CH⁶⁺ at a bond length of 0.2: a short moment bootstrap, with its complete proof

An electron moves around two fixed nuclei on the z axis: A, of charge 6, at z = −0.1, and B, of charge 1, at z = 0.1. Its distances are a from A and b from B. E is the ground-state energy. In atomic units, without the constant Coulomb energy between A and B,
  H = −∇²/2 + V, with V = −6/a − 1/b.
A large variational calculation gives a computed E, which guides the searches but is not used in the proofs. The task is to bound E from both sides without a basis set, by a proof that can be checked by hand.

The configurations are |a − b| ≤ 0.2 ≤ a + b. Let c = (a² + b² − 0.04)/(2ab), the cosine of the angle between the directions to A and B. The lowest state is unique and has no nodes, so it is a function of a and b. With Δ = ∇²,
  |∇a|² = 1, |∇b|² = 1, ∇a·∇b = c, Δa = 2/a, Δb = 2/b.

Let ψ be the lowest state, ⟨X⟩ the mean of X with weight |ψ|², and g = ∇ ln ψ. For any function f, ⟨f(H − E)⟩ = 0, which after integrating by parts reads
  ⟨f|g|²/2 + f(V − E) − Δf/4⟩ = 0.
For any vector field Y, integrating by parts gives
  ⟨Y·g + div Y/2⟩ = 0,
where div(h∇v) = ∇h·∇v + hΔv. Here Y and ∇f must stay bounded near the charges, have no jumps, and grow at most like a power, so that no boundary term is left. The bootstrap keeps a few of these identities, forgets that they come from a wave function, and allows any probability distribution of the configuration and of g that satisfies them. The bound is the lowest energy of any allowed distribution. An identity that this distribution already satisfies can't improve it alone. One that it violates may not either, if other distributions tie with it. To prove a bound, add the identities with multipliers, so that f and Y become sums. Completing the square in g gives
  ⟨f(V − E) − Δf/4 + div Y/2 − |Y|²/(2f)⟩ ≤ 0, provided that f ≥ 0.
So if the function in these brackets is nowhere negative with E₀ in place of E, then (E − E₀)⟨f⟩ ≥ 0, and E ≥ E₀. “Proved” means that this was verified rigorously for all configurations by Bernstein subdivision. Proved bounds are rounded outwards, the window comes from the printed bounds, and its percentage is rounded up. Limits are for ε → 0⁺, and a vanishing probability can still add to a mean that is large there. The distributions are rounded, so they meet even the kept identities only to within about 3% of their terms.

Each round scans a list of 18 simple identities for single additions, taking each f with its matching Y. It also looks for groups, by adding all the identities up to some degree and, if they gain, dropping the least useful in turn. It sets aside additions that gain too little, are numerically doubtful, or would make more than 9 identities in all. Of the rest it keeps the one with the largest estimate of ln(old gap/new gap)/(n + 1), even if another has a better bound. Here n is the number of identities added, and the gap is to the computed E. Any other additions shown are picked afterwards, and only if their bounds are worse and don't nearly tie. The tests on the distributions also come afterwards, and play no part in the choice.

Start with (1), (2) and (3):
  (1) f = 1: ⟨|g|²⟩/2 − 6⟨1/a⟩ − ⟨1/b⟩ − E = 0.
  (2) Y = ∇a: ⟨∇a·g⟩ + ⟨1/a⟩ = 0.
  (3) Y = ∇b: ⟨∇b·g⟩ + ⟨1/b⟩ = 0.
With f = 1 and Y = 6∇a + ∇b, E ≥ −24.5 is proved.
The allowed distribution with the lowest energy is about this one (computed), which no wave function has:
  probability 1 at a = 0.5, b = 0.7 (on the axis, on the side of A), with g = −6∇a − ∇b
  probability 5.6ε at a = 0.2 + ε, b = ε (at B), with g = −6∇a − ∇b
  probability 5ε at a = ε, b = 0.2 + ε (at A), with g = −6∇a − ∇b

Round 1. Some of the candidate identities, tested on this distribution with E = −24.5:
  (4) f = b²: ⟨b²|g|²⟩/2 − 3/2 − 6⟨b²/a⟩ − ⟨b⟩ − E⟨b²⟩ = 0.
    Here the left side is 12.0 − 1.5 − 7.1 − 0.7 + 12.0 ≈ 14.7.
  (5) Y = b²∇a: ⟨b²∇a·g⟩ + ⟨b²/a⟩ + ⟨bc⟩ = 0.
    Here the left side is −3.43 + 1.18 + 0.70 ≈ −1.55.
  (6) Y = b²∇b: ⟨b²∇b·g⟩ + 2⟨b⟩ = 0.
    Here the left side is −3.43 + 1.40 ≈ −2.03.
  (7) f = b: ⟨b|g|²⟩/2 − ⟨1/b⟩/2 − 1 − 6⟨b/a⟩ − E⟨b⟩ = 0.
    Here the left side is 17.2 − 3.5 − 1.0 − 14.4 + 17.2 ≈ 15.5.
  (8) Y = b∇a: ⟨b∇a·g⟩ + ⟨b/a⟩ + ⟨c⟩/2 = 0.
    Here the left side is −4.90 + 2.40 + 0.50 ≈ −2.00.
  (9) Y = b∇b: ⟨b∇b·g⟩ + 3/2 = 0.
    Here the left side is −4.90 + 1.50 ≈ −3.40.
  (10) Y = a∇a: ⟨a∇a·g⟩ + 3/2 = 0.
    Here the left side is −3.50 + 1.50 ≈ −2.00.
  (11) f = ab: ⟨ab|g|²⟩/2 − ⟨a/b⟩/2 − ⟨b/a⟩/2 − ⟨a⟩ − 6⟨b⟩ − ⟨c⟩/2 − E⟨ab⟩ = 0.
    Here the left side is 8.58 − 0.92 − 1.20 − 0.50 − 4.20 − 0.50 + 8.58 ≈ 9.84.
  (12) Y = ab∇a: ⟨ab∇a·g⟩ + 3⟨b⟩/2 + ⟨ac⟩/2 = 0.
    Here the left side is −2.45 + 1.05 + 0.25 ≈ −1.15.
  (13) Y = ab∇b: ⟨ab∇b·g⟩ + 3⟨a⟩/2 + ⟨bc⟩/2 = 0.
    Here the left side is −2.45 + 0.75 + 0.35 ≈ −1.35.
  (14) f = a: ⟨a|g|²⟩/2 − ⟨1/a⟩/2 − 6 − ⟨a/b⟩ − E⟨a⟩ = 0.
    Here the left side is 12.3 − 3.5 − 6.0 − 1.8 + 12.3 ≈ 13.3.
  (15) Y = a∇b: ⟨a∇b·g⟩ + ⟨a/b⟩ + ⟨c⟩/2 = 0.
    Here the left side is −3.50 + 1.83 + 0.50 ≈ −1.17.
Adding identities to those kept so far would give (computed):
  (4), (5) and (6): E ≥ −23.88
  (7), (8), (9) and (10): E ≥ −22.54
  (11), (12) and (13): no gain (meaning under about 1% of what is left to gain)
  (10), (14) and (15): E ≥ −23.64
Keep (7), (8), (9) and (10). Leaving one of them out would give, for example (computed):
  (7), (8) and (9) alone: E ≥ −23.69
  (7), (8) and (10) alone: E ≥ −22.80
With none left out, the optimum is near f = 1 + 0.776b and Y = (5.3 − 1.26a + 8.18b)∇a + (1.52 − 1.72b)∇b.
The search goes on, and adds identities in one more round. A short proof is then sought for each round in turn, from the last back, and this is the latest round that gives one. The best bound proved along the way, by Bernstein subdivision, is E ≥ −22.41, with f = 1 + 0.16b + 0.15a² and Y = (5.878 − 1.2a + 2b)∇a + (0.63 + 2.3a − 1.1b)∇b.

No short proof is found for E₀ = −22.6 or −22.7, so settle for E₀ = −22.9. Try larger and larger scales for the multipliers, rounding them to whole numbers one at a time and optimizing the rest again. The shortest proof found has f = 14 + 12b and Y = (75 − 18a + 118b)∇a + (22 − 23b)∇b. Then
  Δf = 24/b
  div Y = 150/a + 44/b − 123 + 236b/a + 118c
  |Y|² = (75 − 18a + 118b)² + (22 − 23b)² + 2c(22 − 23b)(75 − 18a + 118b)
  U = f(V − E₀) − Δf/4 + div Y/2 = −9/a + 2/b + 247.1 + 46b/a + 274.8b + 59c
No term of f is negative, so it remains to show that 2fU ≥ |Y|². Multiply by D = 25ab, which is positive:
  2DU = −59 + 100a − 450b + 1475a² + 12355ab + 3775b² + 13740ab²
  D|Y|² = −1650 + 396a − 871b + 41250a² + 152311ab + 43964b² − 9900a³ − 45725a²b + 407300ab² + 21775b³ + 18450a³b − 174050a²b² + 371675ab³ − 67850b⁴
  N = D(2fU − |Y|²) = 824 + 1004a − 6137b − 20600a² + 21859ab + 3486b² + 9900a³ + 63425a²b − 66680ab² + 23525b³ − 18450a³b + 174050a²b² − 206795ab³ + 67850b⁴
Put a = v/5 + w and b = 1/5 − v/5 + w, with 0 ≤ v ≤ 1 and w ≥ 0. Then
  125N = 4100 + 20066v + 163230w + 312802v² − 1741900vw + 412950w² − 395397v³ + 1548785v²w + 2725425vw² + 3287875w³ + 93429v⁴ − 648090v³w + 295000v²w² + 2632250vw³ + 2081875w⁴
    Its terms come closest to cancelling near v = 1, w = 0.083, so try simple squares, including some that are small there, and choose among them by linear programming:
    = 5000(4v − 13w − 4v² + 14vw)² + 1000(1 − 10w)²(35v + 22w) + 9000v(1 − 10w)²(1 − v) + 3878(1 − 3v + 2v²)² + v²(1 − v)(190722 + 2083v² + 28600v²w) + v³(1 − v)²(2083 + 138915w) + (1 − v)³(222 + 141205w + 81715vw + 110315v²w) + 25w + 7950w² + 145425vw² + 1087875w³ + 215000v²w² + 2632250vw³ + 2081875w⁴
In the final forms, every term is a product of squares and of factors that are nonnegative in the allowed ranges, so N ≥ 0 everywhere, and E ≥ −22.9.

For an upper bound, try ψ = P exp(−S), with S = α(a + b) and P a polynomial. With the parameters optimized (computed), a constant polynomial gives −19.702. Add up to three more terms, one at a time, for as long as each closes at least 5% of the gap to the computed E and leaves the working short.
For the first of them, 13 candidates are tried. The best, and a few of those that do clearly worse, would give:
  (a + b)²: −19.705
  a: −20.673
  b²: −21.969
Keep b².
The other 12 are tried for the next term, and are listed in the same way:
  b³: −21.982
  a²: −22.002
  ab: −21.989
  b⁴: −22.034
  (a − b)⁴: −21.971
Keep b⁴.
The other 11 are tried for the next term, and are listed in the same way:
  a⁴: −22.035
  b: −22.152
  (a − b)²: −22.045
  a²: −22.037
  ab: −22.038
Keep b.

Take S = 29(a + b)/5 and P = 1 + 17b² + 85b⁴ + 5b. By the variational principle E ≤ ⟨WP² + |∇P|²/2⟩/⟨P²⟩, where ⟨X⟩ is now the mean of X with weight exp(−2S). Here
  W = V + ΔS/2 − |∇S|²/2 = −1/(5a) + 24/(5b) − 841(1 + c)/25
  P² = 1 + 10b + 59b² + 170b³ + 459b⁴ + 850b⁵ + 2890b⁶ + 7225b⁸
  |∇P|²/2 = (5 + 34b + 340b³)²/2
Put a = 0.1(λ + μ) and b = 0.1(λ − μ). The volume element is proportional to λ² − μ², with μ from −1 to 1 and λ from 1 to ∞. Every integrand is then a polynomial times exp(−kλ), and the integrals Aₙ of λⁿ exp(−kλ) obey Aₙ = A₀ + nAₙ₋₁/k.
With the exact means, ⟨P²⟩ ≈ 10.6350 and ⟨WP² + |∇P|²/2⟩ ≈ −235.576, which proves E ≤ −22.151.

Together, −22.9 ≤ E ≤ −22.151, a window of 0.749. The continuum starts at 0, so the state is bound, and the window is at most 3.4% of its binding energy.